Two-sided bounds on the π ionization energies of 4-(dimethylamino)benzonitrile

4-(Dimethylamino)benzonitrile, C₉H₁₀N₂, has the SMILES CN(C)c1ccc(C#N)cc1, whose order numbers its heavy atoms. Its heavy atoms are held planar, with these (x, y, z) in Å and their images under x → −x and y → −y: C1 (0, −1.26, 2.33), N2 (0, 0, 1.60), C4 (0, 0, 0.22), C5 (0, 1.21, −0.52), C6 (0, 1.21, −1.91), C7 (0, 0, −2.63), C8 (0, 0, −4.05), N9 (0, 0, −5.22), H on C1 (0, −1.05, 3.40), H on C1 (0.89, −1.86, 2.10). The other hydrogens lie on the outer bisectors, with C–H = 1.09 Å. π means odd in x. Ĥ is the Coulomb Hamiltonian of 8 of its 14 valence π electrons (70 electrons in all are frozen) in 8 orbitals: π₄² π₅² π₆² π₇² of Hartree–Fock (RHF) in 6-31G, and the lowest 4 of the 6 virtual π combinations closest to the STO-3G space. Its rounded integrals define a finite-basis problem, not the continuum one. Energies are in eV, with totals counted from E(RHF) = −455.332 Eh. The Fock levels are π₄ −13.09, π₅ −11.16 (29% on N2), π₆ −9.74 (26% each on C11 and C5), π₇ −7.96 (26% on N2), π₈ 4.78 (26% on C4), π₉ 5.93 (26% each on C10 and C6), π₁₀ 9.47 (30% on C8) and π₁₁ 12.76 (23% on C7). Percentages are uncertified weights of orbitals on atoms and, below, of vectors in excitations i → a of the RHF determinant (only the largest are listed).

ψ is the lowest of 924 ¹A₁ states (in C₂v). Bound the vertical ionization energies I₁ ≤ I₂ ≤ …, counted within each symmetry, to ²B₁ and ²A₂ states of C₉H₁₀N₂⁺ in the same orbitals, with trial spaces of up to n + 1 holes and n particles (1h, 2h1p, …) and sharp floors under higher levels. Bounds are rounded outwards. Widths are taken from the printed bounds; other table entries, intermediate steps and diagnostics use unrounded values.

As exceptions, the intervals for I + ε and comparisons between bounds come from the printed numbers. In the tables, the Ritz value θ₁ is an upper bound, and so is rounded up.

A converged Temple bound fixes ψ's energy at −1.7006. Counted from there, Ritz values θ_j are upper bounds on I_j. Let W be the Gram matrix of their residuals, with W₁₁ = σ₁². Let β_m be level m + 1, rounded down after an untimed diagonalization and proved by a Cholesky factorization, so that I_(m+1) ≥ β_m. If θ_m < β_m, the eigenvalues of the m×m matrix θ_j δ_jk − W_jk/√((β_m − θ_j)(β_m − θ_k)) are lower bounds on I₁ to I_m (Lehmann; Temple for m = 1).

²B₁ has 1204 states, beginning with 89% π₇ hole, 80% π₅ hole, 78% π₄ hole and 54% π₇² → π₈, and β₁ = 10.55, β₂ = 12.56 and β₃ = 13.99. The bare π₇ hole has θ = 7.958 + 1.701, and 22% of its variance is from 2h1p terms; its largest part is 13% π₆² π₇ → π₉². At 3h2p, θ₁ = 7.859, θ₂ = 10.723, W₁₁ = 4.012, W₂₂ = 5.432 and |W₁₂| = 1.274. Temple gives I₁ ≥ 7.859 − 4.012/(10.55 − 7.859) ≈ 6.36. For m = 2 the diagonal is 7.859 − 4.012/4.701 = 7.01 and 10.723 − 5.432/1.837 = 7.77, and the coupling 1.274/√(4.701×1.837) = 0.434, so I₁ ≥ 6.80 and I₂ ≥ 7.96.
space | size | ms | θ₁ | σ₁ | I₁ ≥ (m = 1) | I₁ ≥ (m = 2) | I₁ ≥ (m = 3) | I₂ without β₁ | I₃ without β₂
1h | 3 | 3 | 9.66 | 6.21 | −33.62 | – | – | ≤ 12.87 | ≤ 14.80
2h1p | 39 | 3 | 9.03 | 5.48 | −10.68 | −33.46 | −343 | [0.71, 11.90] | [3.23, 13.91]
3h2p | 215 | 6 | 7.86 | 2.00 | 6.36 | 6.80 | 7.07 | [8.50, 10.73] | [9.18, 12.75]
4h3p | 602 | 33 | 7.80 | 1.29 | 7.19 | 7.42 | 7.51 | [9.97, 10.61] | [11.44, 12.61]
5h4p | 989 | 120 | 7.756 | 0.290 | 7.725 | 7.737 | 7.741 | [10.521, 10.558] | [12.477, 12.567]
6h5p | 1165 | 190 | 7.7543 | 0.118 | 7.7492 | 7.7513 | 7.7519 | [10.5495, 10.5558] | [12.5545, 12.5645]
At 6h5p, m = 3 is 2.1 times as tight as Temple.

²A₂ has 1148 states, beginning with 89% π₆ hole, 45% π₇² → π₉, 53% π₆ π₇ → π₈ and 30% π₆² → π₉, and β₁ = 14.94, β₂ = 15.76 and β₃ = 16.73. The bare π₆ hole has θ = 9.737 + 1.701, and 21% of its variance is from 2h1p terms; its largest part is 7.3% π₄ π₅ π₆ → π₈ π₁₀. At 2h1p, Temple gives I₁ ≥ 10.767 − 5.176²/(14.94 − 10.767) ≈ 4.34.
space | size | ms | θ₁ | σ₁ | I₁ ≥ (m = 1) | I₁ ≥ (m = 2) | I₁ ≥ (m = 3)
1h | 1 | 1 | 11.44 | 5.85 | 1.66 | – | –
2h1p | 29 | 4 | 10.77 | 5.18 | 4.34 | – | –
3h2p | 197 | 7 | 9.75 | 1.76 | 9.14 | −71.86 | −32.94
4h3p | 574 | 31 | 9.69 | 1.06 | 9.46 | 9.48 | 9.51
5h4p | 951 | 110 | 9.6578 | 0.194 | 9.6506 | 9.6514 | 9.6523
6h5p | 1119 | 170 | 9.6573 | 0.0576 | 9.6565 | 9.6566 | 9.6567
At 5h4p, m = 3 is 1.3 times as tight as Temple. At 3h2p, m = 2 is 130 times looser than Temple.

The best bounds, including those from β, compare with Koopmans' theorem (ε is the Fock level, as rounded) as follows, for the distinct tabulated levels enclosed to within 2 eV:
state | largest part | I | width/I | Koopmans' −ε | I + ε
1 ²B₁ | 89% π₇ hole | [7.7519, 7.7543] | 0.031% | 7.96 | [−0.2081, −0.2057]
1 ²A₂ | 89% π₆ hole | [9.6567, 9.6573] | 0.0062% | 9.74 | [−0.0833, −0.0827]
2 ²B₁ | 80% π₅ hole | [10.55, 10.5558] | 0.055% | 11.16 | [−0.6100, −0.6042]
3 ²B₁ | 78% π₄ hole | [12.56, 12.5645] | 0.036% | 13.09 | [−0.5300, −0.5255]